A ladder of bounds on the lowest ¹A₁, ³B₂ and ¹B₂ levels of Li₂H₂⁶⁺ (R × 2R rectangle, R = 1.25 bohr)

Two electrons move in the continuum around fixed nuclei: Li(1), Li(2), H(1) and H(2) go round a rectangle, whose side Li(1)–Li(2) is R and whose side Li(2)–H(1) is 2R, where R = 1.25. In atomic units Ĥ = h₁ + h₂ + 1/r₁₂, with h = −∇²/2 − 3/r_Li(1) − 3/r_Li(2) − 1/r_H(1) − 1/r_H(2). Energies omit the nuclear repulsion, 1/1.25 + 9/1.25 + 2·3/2.5 + 2·3/2.795 ≈ 12.547. The point group is C2v, with Li(1) at (0, −0.63, −0.63), Li(2) at (0, 0.63, −0.63), H(1) at (0, 0.63, 1.88) and H(2) at (0, −0.63, 1.88). In each of the sectors ¹A₁ (totally symmetric), ³B₂ (transforming like y) and ¹B₂, the levels are E₀ ≤ E₁ ≤ …, with each multiplet counted once. Enclose E₀.

Bounds are rounded outwards (lower ones and ρ down, upper ones up). Percentage gaps come from the printed numbers.

The simplest bound unites the centres. With the hydrogen-like g_A = −∇²/2 − 8/r_A, h = (3/8)g_Li(1) + (3/8)g_Li(2) + (1/8)g_H(1) + (1/8)g_H(2), so dropping the repulsion and filling each g's shells gives at least −64 for singlets (1s²) and −40 for triplets (1s 2s). The states of h below −1.56 are counted by the eigenvalues above 1 of its Birman–Schwinger kernel. Expanding that in 2024 Sturmians, with a bound on the rest, shows that eigenvalue number 28 is at most 0.979, so there are only 27: 11×a₁ + 7×b₂ + 6×b₁ + 3×a₂. Gaussian orbitals |i⟩ approximate those, and 4×a₁ + b₁ + 2×b₂ + a₂ more allow for correlation. Bounds on their residuals prove h ≥ Σ eᵢ|i⟩⟨i| − 1.56(1 − P), where P projects on all 35. These are the main ones used below, with their radius about the centre of charge, their mean inverse distance from each kind of centre (which shows where they sit) and their e:

orbital | √⟨r²⟩ | ⟨1/r_Li(1)⟩ | ⟨1/r_H(1)⟩ | e
1a₁ | 0.968 | 1.89 | 0.38 | −8.150
1b₂ | 1.05 | 2.03 | 0.38 | −7.053
2a₁ | 1.35 | 0.78 | 0.64 | −4.226
3a₁ | 1.9 | 0.67 | 0.69 | −3.550
2b₂ | 1.8 | 0.64 | 0.59 | −3.142
3b₂ | 2.2 | 0.71 | 0.32 | −2.754

¹A₁ has 15·16/2 (a₁⊗a₁) + 9·10/2 (b₂⊗b₂) + 7·8/2 (b₁⊗b₁) + 4·5/2 (a₂⊗a₂) = 203 configurations. ³B₂ has 15·9 (a₁⊗b₂) + 7·4 (b₁⊗a₂) = 163 configurations. ¹B₂ has 15·9 (a₁⊗b₂) + 7·4 (b₁⊗a₂) = 163 configurations. Without repulsion a configuration has its bare energy, the sum of its e. A state with an electron outside P is only known to lie above −8.150 − 1.56 = −9.710, a ceiling on every bound from these orbitals. Bazley's projection restores part of the repulsion: by Cauchy–Schwarz, 1/r₁₂ is at least the operator that is (Q r₁₂ Q)⁻¹ on a set Q of configurations and 0 elsewhere, so that replacement lowers every level.

Alone in Q, a configuration is lifted by 1/⟨r₁₂⟩, which is less than its true ⟨1/r₁₂⟩, while the others stay at their bare energies. The lowest few are:

sector | configuration | bare | ⟨r₁₂⟩ | bare + 1/⟨r₁₂⟩ | ⟨1/r₁₂⟩
¹A₁ | (1a₁)² | −8.150 − 8.150 = −16.300 | 0.9605 | −15.26 | 1.42
¹A₁ | (1b₂)² | −7.053 − 7.053 = −14.106 | 1.072 | −13.17 | 1.41
¹A₁ | 1a₁ 2a₁ | −8.150 − 4.226 = −12.376 | 1.571 | −11.74 | 0.835
¹A₁ | 1a₁ 3a₁ | −8.150 − 3.550 = −11.700 | 1.949 | −11.19 | 0.706
³B₂ | 1a₁ 1b₂ | −8.150 − 7.053 = −15.203 | 1.346 | −14.46 | 0.823
³B₂ | 1a₁ 2b₂ | −8.150 − 3.142 = −11.292 | 2.059 | −10.81 | 0.575
³B₂ | 1b₂ 2a₁ | −7.053 − 4.226 = −11.279 | 1.681 | −10.68 | 0.710
³B₂ | 1a₁ 3b₂ | −8.150 − 2.754 = −10.904 | 1.952 | −10.39 | 0.616
¹B₂ | 1a₁ 1b₂ | −8.150 − 7.053 = −15.203 | 0.7000 | −13.77 | 1.94
¹B₂ | 1a₁ 2b₂ | −8.150 − 3.142 = −11.292 | 2.049 | −10.80 | 0.626
¹B₂ | 1b₂ 2a₁ | −7.053 − 4.226 = −11.279 | 1.666 | −10.68 | 0.772
¹B₂ | 1a₁ 3b₂ | −8.150 − 2.754 = −10.904 | 1.938 | −10.39 | 0.681

With Q made of all configurations of the lowest orbitals (35 s in all), each sector's first two levels are bounded as follows:

orbitals | size of Q in ¹A₁ | E₀ ≥ | E₁ ≥ | size of Q in ³B₂ | E₀ ≥ | E₁ ≥ | size of Q in ¹B₂ | E₀ ≥ | E₁ ≥
1 | 1 | −15.259 | −14.106 | 0 | −15.203 | −11.292 | 0 | −15.203 | −11.292
2 | 2 | −15.199 | −13.011 | 1 | −14.461 | −11.292 | 1 | −13.775 | −11.292
3 | 4 | −15.196 | −13.010 | 2 | −14.461 | −11.292 | 2 | −13.772 | −11.292
4 | 5 | −15.192 | −13.008 | 2 | −14.461 | −11.292 | 2 | −13.772 | −11.292
6 | 12 | −15.172 | −12.990 | 4 | −14.439 | −11.292 | 4 | −13.766 | −11.292
9 | 20 | −15.166 | −12.964 | 11 | −14.437 | −10.904 | 11 | −13.726 | −10.904
13 | 35 | −15.163 | −12.949 | 26 | −14.434 | −10.804 | 26 | −13.707 | −10.809
27 | 121 | −15.152 | −12.930 | 95 | −14.427 | −10.794 | 95 | −13.688 | −10.800
31 | 161 | −15.126 | −12.896 | 125 | −14.413 | −10.787 | 125 | −13.663 | −10.794
35 | 203 | −15.102 | −12.822 | 163 | −14.402 | −10.783 | 163 | −13.563 | −10.789

For a normalized ψ of K symmetrized correlated Gaussians, λ = ⟨Ĥ⟩ is an upper bound and r = (Ĥ − λ)ψ is the residual. If λ < ρ ≤ E₁, then (Ĥ − E₀)(Ĥ − ρ) ≥ 0, which gives Temple's E₀ ≥ λ − ‖r‖²/(ρ − λ). Even with half its kinetic energy, h is certified to stay above −14.2. So with T the electrons' kinetic energy and any s > 0, Ĥ + c ≥ (T + s)/2 for c = 28.4 + s/2. Dividing the product by Ĥ + c discounts the residual's short wavelengths, and gives the weighted bound E₀ ≥ λ − μ(ρ + c)/(ρ − λ) for a certified μ ≥ 2⟨r|(T + s)⁻¹|r⟩. Both norms are rounded up far enough to cover the rounding of λ.

¹A₁ has ρ = −12.822, s = 5 and c = 30.9:

K | λ | ‖r‖² | μ | Temple's bound | weighted bound | seconds
4 | −14.953 | 27.4 | 0.186 | −27.9 | −16.531 | 0.1
8 | −15.021 | 16.7 | 0.0482 | −22.62 | −15.418 | 0.4
16 | −15.0389 | 8.61 | 0.00802 | −18.93 | −15.1044 | 0.9
32 | −15.04203 | 3.94 | 0.000889 | −16.82 | −15.04927 | 2.2
64 | −15.042353 | 1.37 | 7.62×10⁻⁵ | −15.660 | −15.042974 | 5.8
128 | −15.0423790 | 0.576 | 8.42×10⁻⁶ | −15.302 | −15.0424476 | 19
256 | −15.0423815 | 0.320 | 1.59×10⁻⁶ | −15.187 | −15.0423945 | 85

In the last row ρ − λ = 2.2203815, so the weighted bound subtracts 1.59×10⁻⁶·18.078/2.2203815 ≤ 0.0000130.

³B₂ has ρ = −10.783, s = 5 and c = 30.9:

K | λ | ‖r‖² | μ | Temple's bound | weighted bound | seconds
2 | −14.181 | 45.7 | 0.421 | −27.7 | −16.674 | 0.1
4 | −14.328 | 28.3 | 0.110 | −22.32 | −14.953 | 0.2
8 | −14.371 | 13.5 | 0.0211 | −18.14 | −14.490 | 0.5
16 | −14.3790 | 6.04 | 0.00307 | −16.06 | −14.3962 | 1.2
32 | −14.38027 | 2.42 | 0.000362 | −15.054 | −14.38230 | 2.9
64 | −14.380407 | 0.883 | 2.55×10⁻⁵ | −14.626 | −14.380550 | 9.1
128 | −14.3804165 | 0.424 | 3.44×10⁻⁶ | −14.499 | −14.3804358 | 28

In the last row ρ − λ = 3.5974165, so the weighted bound subtracts 3.44×10⁻⁶·20.117/3.5974165 ≤ 0.0000193.

¹B₂ has ρ = −10.789, s = 5 and c = 30.9:

K | λ | ‖r‖² | μ | Temple's bound | weighted bound | seconds
4 | −13.324 | 26.2 | 0.141 | −23.7 | −14.443 | 0.2
8 | −13.374 | 18.7 | 0.0406 | −20.61 | −13.690 | 0.5
16 | −13.3897 | 8.16 | 0.00687 | −16.53 | −13.4429 | 1.2
32 | −13.39253 | 3.33 | 0.000879 | −14.68 | −13.39932 | 3.2
64 | −13.392865 | 1.11 | 8.33×10⁻⁵ | −13.820 | −13.393509 | 9.0
128 | −13.3928945 | 0.557 | 1.12×10⁻⁵ | −13.607 | −13.3929811 | 28
256 | −13.3928977 | 0.304 | 2.70×10⁻⁶ | −13.510 | −13.3929186 | 93

In the last row ρ − λ = 2.6038977, so the weighted bound subtracts 2.70×10⁻⁶·20.111/2.6038977 ≤ 0.0000209.

Here are the lower bounds together. In brackets is each one's gap to the best upper bound, relative to the ionization energy (the ion's ground energy, from a separate trial function, less this level's upper bound: −8.145 + 15.042 = 6.897 for ¹A₁, −8.145 + 14.380 = 6.235 for ³B₂, −8.145 + 13.392 = 5.247 for ¹B₂).

method | ¹A₁ | ³B₂ | ¹B₂
united centres | −64 (710%) | −40 (411%) | −64 (964%)
bare | −16.300 (18%) | −15.203 (13%) | −15.203 (34%)
Bazley, one configuration | −15.259 (3.1%) | −14.461 (1.3%) | −13.775 (7.3%)
Bazley, 35 orbitals | −15.102 (0.86%) | −14.402 (0.35%) | −13.563 (3.2%)
Temple | −15.187 (2.1%) | −14.499 (1.9%) | −13.510 (2.2%)
weighted | −15.0423945 (0.00019%) | −14.3804358 (0.00031%) | −13.3929186 (0.00040%)
E₀ ∈ | [−15.0423945, −15.0423815] | [−14.3804358, −14.3804165] | [−13.3929186, −13.3928977]

³B₂ − ¹A₁ is in [0.6619457, 0.6619780], and the first row whose bound on ³B₂ proves that order is "Bazley, one configuration". ¹B₂ − ¹A₁ is in [1.6494629, 1.6494968], and the first row whose bound on ¹B₂ proves that order is "Bazley, one configuration". Adding at least 12.546 for the centres puts ¹A₁ above −2.497, at least 6.503 above separated ground-state Li²⁺ + Li²⁺ + H⁺ + H⁺ (−9/2 − 9/2 = −9). Adding at least 12.546 for the centres puts ³B₂ above −1.835, at least 7.165 above separated ground-state Li²⁺ + Li²⁺ + H⁺ + H⁺. The lowest triplet is ³B₂, as the same methods give ³A₁ ≥ −11.733, ³B₁ ≥ −11.376 and ³A₂ ≥ −10.385. The last trial functions have these means, which are not bounds (Σ runs over the electrons, and equivalent centres are averaged):

state | kinetic energy | r₁₂ | 1/r₁₂ | Σ1/r_Li(1) | Σ1/r_H(1)
¹A₁ | 7.755 | 1.14 | 1.107 | 3.728 | 0.768
³B₂ | 9.730 | 1.38 | 0.798 | 3.897 | 0.762
¹B₂ | 8.367 | 0.807 | 1.661 | 3.649 | 0.765